Ground-state bootstrap of a Hénon–Heiles potential with quartic confinement

On the whole of ℝ², with ħ = 1, H = ½(p_x² + p_y²) + V and
  V = 0.5(x² + y²) + (x²y − y³/3) + 0.25(x⁴ + y⁴).
Bound the ground energy E₀ on both sides.

Bounds, including derived ones, are rounded outwards (lower ones down, upper ones up). Widths and growth factors come from the printed numbers, and keep two significant digits.

Expanded, V = 0.25x⁴ + 0.25y⁴ + x²y − (1/3)y³ + 0.5x² + 0.5y². The ground state is invariant under x → −x. The partial derivatives of V are
  V_x = x³ + 2xy + x
  V_y = y³ + x² − y² + y
Stationarity, ⟨[H, O]⟩ = 0, gives
  O = xp_x: ⟨p_x²⟩ = ⟨x⁴⟩ + 2⟨x²y⟩ + ⟨x²⟩
  O = yp_y: ⟨p_y²⟩ = ⟨y⁴⟩ + ⟨x²y⟩ − ⟨y³⟩ + ⟨y²⟩
  O = p_y: ⟨y³⟩ + ⟨x²⟩ − ⟨y²⟩ + ⟨y⟩ = 0
So E₀ = ⟨ε⟩, with ε = 0.75x⁴ + 0.75y⁴ + 2.5x²y − (5/6)y³ + x² + y².

Every state has ⟨O†O⟩ ≥ 0, and the ground state also has ⟨O†[H, O]⟩ ≥ 0, as O cannot lower its energy. For O = ∂_x + W, with a polynomial W, these are ⟨P⟩ ≥ 0 and ⟨N⟩ ≥ 0, where
  P = xV_x + W² − W_x, N = ½V_xx − 2WV_x + 0.5|∇W|², and likewise in the other variables.

From below:
  O = ∂_x + 1.2x + 0.18xy: P₁ = x⁴ + 0.0324x²y² + 2.432x²y + 2.44x² − 0.18y − 1.2
  O = ∂_y − 0.16 + 1.2y + 0.66x² − 0.28y²: P₂ = 0.4356x⁴ − 0.3696x²y² + 1.0784y⁴ + 2.584x²y − 1.672y³ − 0.2112x² + 2.5296y² + 0.176y − 1.1744
  ε − 0.5P₁ − 0.5P₂ = 0.0322x⁴ + 0.1686x²y² + 0.2108y⁴ − 0.008x²y + (1/375)y³ − 0.1144x² − 0.2648y² + 0.002y + 1.1872
This equals 1.08 + 0.013x²y² + vᵀGv, where the positive pivots of G's Gaussian elimination show that it is a sum of squares:
  v = (y², x², y, 1), G = [0.2108, 0.0778, 1/750, −0.14; 0.0778, 0.0322, −0.004, −0.0572; 1/750, −0.004, 0.0152, 0.001; −0.14, −0.0572, 0.001, 0.1072], pivots ≈ 0.21, 0.0035, 0.0094, 0.0025
Hence E₀ ≥ 1.08.

From above:
  O = ∂_x + 2x: N₃ = −4x⁴ − 8x²y − 2.5x² + y + 2.5
  O = ∂_y + 2.1y: N₄ = −4.2y⁴ − 4.2x²y + 4.2y³ − 2.7y² − y + 2.705
  −ε − 0.27N₃ − 0.24N₄ − 0.12V_y = 0.33x⁴ + 0.258y⁴ + 0.668x²y − (221/750)y³ − 0.445x² − 0.232y² − 0.15y − 1.3242
This equals −1.85 + Σ vᵀGv:
  v = (y², x², y, 1), G = [0.258, −0.047, −221/1500, −0.24; −0.047, 0.33, 0.255, −0.2565; −221/1500, 0.255, 0.248, −0.075; −0.24, −0.2565, −0.075, 0.5258], pivots ≈ 0.26, 0.32, 0.0019, 0.022
  v = (xy, x), G = [0.094, 0.079; 0.079, 0.068], pivots ≈ 0.094, 0.0016
Hence E₀ ≤ 1.85.

Give weight 1 to x and y and weight 2 to each momentum. Both conditions, for all O up to a total weight, and stationarity, for products of two such O, form a semidefinite program in the moments. Its least and greatest ⟨H⟩ bound E₀, and its duals are checked exactly. The width between the bounds is relative to the zero-point energy, E₀ − min V ≈ 1.22.

constraints | free moments | lower | upper | width | seconds
⟨V⟩ with position moments only | 8 | −0.0001 | none | — | 0.02
weight 2, without ⟨O†[H, O]⟩ ≥ 0 | 7 | 1.10 | none | — | 0.02
weight 2 (8 operators) | 10 | 1.10 | 1.71 | 0.50 | 0.05
weight 3 (16 operators) | 20 | 1.2140 | 1.233 | 0.016 | 0.07
weight 4 (30 operators) | 30 | 1.216936 | 1.21718 | 2.0×10⁻⁴ | 0.2
weight 5 (50 operators) | 48 | 1.21694821 | 1.21694835 | 1.1×10⁻⁷ | 0.7

Trial states give E₀ ≤ 1.237 (Hartree product) and E₀ ≤ 1.21694823 (44 oscillator states a variable). The bootstrap's upper bound passes the first at weight 3.

With constraints left out at weight 4, each bound's distance from the opposite end of the best interval, [1.21694821, 1.21694823], grows by the factor in brackets:

restriction | lower | upper
momenta appear in no product | 1.2080 (×730) | 1.62 (×1700)
no O above weight 2 mixes variables | 1.21659 (×29) | 1.2256 (×37)
⟨O†O⟩ only without momenta | 1.118 (×8100) | 1.254 (×160)
no O of weight 4 acts on x | 1.21623 (×59) | 1.2204 (×15)
no O of weight 4 acts on y | 1.2156 (×110) | 1.2235 (×28)

The same constraints bound other means. The further columns are uncertified.

mean of | certified at weight 4 | a loose optimum at weight 2, without ⟨O†[H, O]⟩ ≥ 0 | Hartree product state
y | [−0.01898, −0.01856] | 0.00044 | −0.013
x² | [0.37863, 0.37896] | 0.4248 | 0.36
y² | [0.37112, 0.37166] | 0.44 | 0.36
x²y² | [0.14700, 0.14748] | 0.17 | 0.13
x⁴ | [0.41249, 0.41311] | 0.2204 | 0.36
p_x² | [0.68990, 0.69020] | 0.59 | 0.71

The loose optimum has ⟨x⁴⟩/⟨x²⟩² = 1.22, while the true ratio is in [2.872, 2.882]. O = x − 0.29xy − 0.03x³ + 0.01xy² has zero mean, ⟨O[H, O]⟩ ≤ 0.5072 and ⟨O²⟩ ≥ 0.3976, so E₁ − E₀ ≤ 1.276 (diagonalization gives 1.273). The variance of y is at least 0.37, so the dipole sum rule makes its polarizability at least 4 × 0.37² ≥ 0.547.